Glauber dynamics of a lattice gas on the square lattice with diagonals

Every site of the square lattice with diagonals (each site has 4 axial bonds and 4 diagonal bonds) has a particle (●) or none (○). A configuration's weight has a factor 1/2 per axial bond with both ends occupied and 3/2 per diagonal bond with both ends occupied. At rate 1 each site is redrawn given the rest. Bound the generator's least nonzero decay rate Δ, for all large periodic systems whose sides are multiples of 6 cells.

All bounds and ranges are rounded outwards (lower limits down, upper ones up). The percentage width comes from the printed bounds.

Dobrushin's bound. A one-site difference between two coupled copies heals at rate 1. It spreads to a neighbour no faster than its influence, the total variation by which it changes that neighbour's law. So Δ ≥ 1 − Σ influence. Throughout, outside neighbours are treated as independent, even if shared or adjacent, which only adds cases. A site's law, as one neighbour (the partner) changes, with one row for each value of its odds:
other neighbours | odds ●:○ without the partner | P(●) if the partner is ●, ○ | influence (decimals rounded up)
axial bond (largest only):
axial ●●○, diagonal ●●●● | 81:64 | 81/209, 81/145 | 0.1711
axial ●●○, diagonal ●●●○ | 27:32 | 27/91, 27/59 | 864/5369
axial ●○○, diagonal ●●●● | 81:32 | 81/145, 81/113 | 0.1582
axial ●○○, diagonal ●●●○ | 27:16 | 27/59, 27/43 | 432/2537
axial ●○○, diagonal ●●○○ | 9:8 | 9/25, 9/17 | 72/425
axial ○○○, diagonal ●●○○ | 9:4 | 9/17, 9/13 | 36/221
axial ○○○, diagonal ●○○○ | 3:2 | 3/7, 3/5 | 6/35
axial ○○○, diagonal ○○○○ | 1:1 | 1/3, 1/2 | 1/6
diagonal bond (largest only):
axial ●●●○, diagonal ●●● | 27:64 | 81/209, 27/91 | 0.0909
axial ●●○○, diagonal ●●● | 27:32 | 81/145, 27/59 | 864/8555
axial ●●○○, diagonal ●●○ | 9:16 | 27/59, 9/25 | 144/1475
axial ●○○○, diagonal ●●○ | 9:8 | 27/43, 9/17 | 72/731
axial ●○○○, diagonal ●○○ | 3:4 | 9/17, 3/7 | 12/119
axial ●○○○, diagonal ○○○ | 1:2 | 3/7, 1/3 | 2/21
axial ○○○○, diagonal ●○○ | 3:2 | 9/13, 3/5 | 6/65
axial ○○○○, diagonal ○○○ | 1:1 | 3/5, 1/2 | 1/10
With the largest influences rounded up, 1 − (4·6/35 + 4·0.101) is about −0.090, so it fails.

Pairs. Minus the generator is a sum H of projectors hₓ = 1 − (conditional average over site x), which commute unless adjacent, so H² ≥ H + Σ{h,h′} over bonds. Also {h,h′} ≥ −c(h + h′), with c the two sites' maximal correlation given the rest. The largest distinct values:
bond | their odds without each other | joint weights | c²
axial | 3:2, 3:2 | [[9,12], [12,8]] | 72²/(21·20·21·20) = 36/1225
diagonal | 27:32, 27:32 | [[2187,1728], [1728,2048]] | 1492992²/(3915·3776·3915·3776) = 0.0102
So the largest c on each bond equals the largest influence, and this gains nothing on Dobrushin.

Clusters. A semidefinite program shares the products in H² among the bonds and the connected sets of k sites, so that each set's Σb{h,h′} + Σah is ≥ 0 for every boundary. Then Δ ≥ 1 − Σa, summed over the sets that contain a site.
k | shapes | boundary cases | Δ ≥ (each a constant) | Δ ≥ (each a depends on the neighbours) | unknowns in the latter | seconds
2 | 2 | 420 | fails (≈ −0.090) | 0.00975 | 80 | 0.4
3 | 4 | 15160 | fails (≈ −0.064) | 0.0436 | 512 | 85
Without the positive products of non-neighbours, k = 3 gives 0.0404.

Upper bound. Δ ≤ ⟨H²⟩/⟨H⟩ for any test function. Take Σεₓuₓ, with u = 1, 0 on ●, ○ and ε changing sign across axial bonds only. With dₓ = hₓuₓ, the ratio is 1 + 2Σ_bonds Re(ε*ε′)⟨dd′⟩/Σ_sites |ε|²⟨d²⟩. Each average lies between its extremes over all boundary conditions of a surrounding patch:
patch | ⟨d²⟩ | ⟨dd′⟩ axial | ⟨dd′⟩ diagonal | Δ ≤
14 sites (0.08 s) | 0.122 to 0.212 | 0.0188 to 0.0326 | −0.0187 to −0.0075 | 0.504
20 sites (2 s) | 0.141 to 0.207 | 0.0202 to 0.0306 | −0.0179 to −0.0086 | 0.444
Per cell, the last is 1 + (−4·0.0202 − 4·0.0086)/(0.207). So 0.0436 ≤ Δ ≤ 0.444, a width of 90% of the upper bound.